The saturation field of the Kondo lattice model on the triangular lattice

Spin-½ electrons move on an infinite two-dimensional lattice. Each site i also has a localized spin ½, labelled i′. The bond vectors, in the lattice basis, are (1,0), (0,1), (1,1). Each site has six bonds.

  H = −Σ_bonds t T_ij + Σ_sites J_K S_i·S_i′,

with T_ij = Σ_σ (c†_iσ c_jσ + h.c.), n_i = n_i↑ + n_i↓ and S_i the spin at i. Here t = 1 and J_K = −2. There is n = 1 electron per site. A field adds −ω times the total Sᶻ. What is the least ω = ω_c at which the state with all spins up is a ground state?

Bounds are rounded outwards (lower ones down, upper ones up), and Lanczos's values of Δ up; a tiny safety margin can shift even round values. Percentages come from the printed bounds.

A lower bound on ω_c. The polarized state cannot hop, and is an eigenstate of H with energy −0.5 per site. If one flipped spin changes H by Δ, a dilute gas of them wins for ω < −Δ. Apply S⁻_i, summed over the cells R with phase exp(ik·R) at k = (0, π). Lanczos's recursion from this state has the diagonal elements 1, 1, 1, 1, 1 and squared couplings 17, 320/17, 1392/85, 6953/435. Two vectors give Δ = 1 − √(0 + 17) ≤ −3.1231, and further ones −4.9852, −5.7948 and −6.1926.
A larger basis has every configuration, up to translation, that H reaches in a few steps from a flip within one site. With 128 of them, the lowest Δ is about 0.000 at k = (0, 0), −4.460 at (0, π/2), −6.718 at (0, π), −2.865 at (π/3, −π/3), −5.685 at (2π/3, −2π/3), −7.678 at (2π/3, 2π/3) and −7.099 at (π, π/2). At k = (2π/3, 2π/3) the proved bounds are:
steps | configurations | ω_c is at least
1 | 8 | 4.5324
2 | 20 | 6.3287
3 | 38 | 7.0345
4 | 62 | 7.3746
6 | 128 | 7.6776
9 | 272 | 7.8412
12 | 470 | 7.9058
The flip can also fall apart. A hole at k = (2π/3, 2π/3) changes H by at most −2.4999, and a distant down electron at k = (0, 0) by at most −5.5000, so ω_c ≥ 7.9999, which is better.

An upper bound. Spread the terms of one cell of H − ωSᶻ − μ Σ n_i over equivalent places in a cluster operator h. The whole is then a positive sum of symmetric copies of h, so if all spins up is lowest in each, it is an exact ground state. The table has the least ω for which this was proved, with each type of term's total shared equally and with the shares optimized. Sites are named by position, so 10 is the site at (1,0).
row | sites | bonds | equal weights | optimized | excess over 7.9999 | seconds
(a) | 00 01 | 1 | 11.042 | 11.042 | 38% | <0.1
(b) | 00 01 11 | 3 | 8.038 | 8.038 | 0.48% | <0.1
(c) | 00 01 10 11 | 5 | 8.920 | 8.028 | 0.35% | 0.6

Row (a), with sites numbered from 1 as listed, has bonds 12. At ω = 11.05 and μ = 0, take
  h = −3 T_12 − 2(S_1·S_1′ + S_2·S_2′)/2 − 11.05(Sᶻ_1 + Sᶻ_2)/2 − 11.05(Sᶻ_1′ + Sᶻ_2′)/2.
All spins up has −11.55. With Sᶻ lower by ½, 1, 3/2, … the lowest levels exceed that by about 0.01, 0.004, 5.54, 5.50, 11.06, 11.05, 16.59, 22.10. So ω_c ≤ 11.05. The table's 11.042 has a separate certificate, not shown, with less rounded coefficients.

Row (b) has bonds 12 13 23. At ω = 8.04 and μ = −1.482, take
  h = −3(T_12 + T_13 + T_23)/3 − 2(S_1·S_1′ + S_2·S_2′ + S_3·S_3′)/3 + 1.482(n_1 + n_2 + n_3)/3 − 8.04(Sᶻ_1 + Sᶻ_2 + Sᶻ_3)/3 − 8.04(Sᶻ_1′ + Sᶻ_2′ + Sᶻ_3′)/3.
All spins up has −7.058. The levels exceed that by about 0.0007, 0.001, 0.001, 2.66, 2.66, 5.34, 5.34, 8.02, 8.04, 10.72, 13.40, 16.08. So ω_c ≤ 8.04. The table's 8.038 has a separate certificate.

Row (c) is best, and equal weights reach only 8.038. Result: 7.9999 ≤ ω_c ≤ 8.028. So no larger complex can lie more than 0.0281 per flip below the best of the trial states. The upper bound comes from row (c), by a separate certificate that is not shown.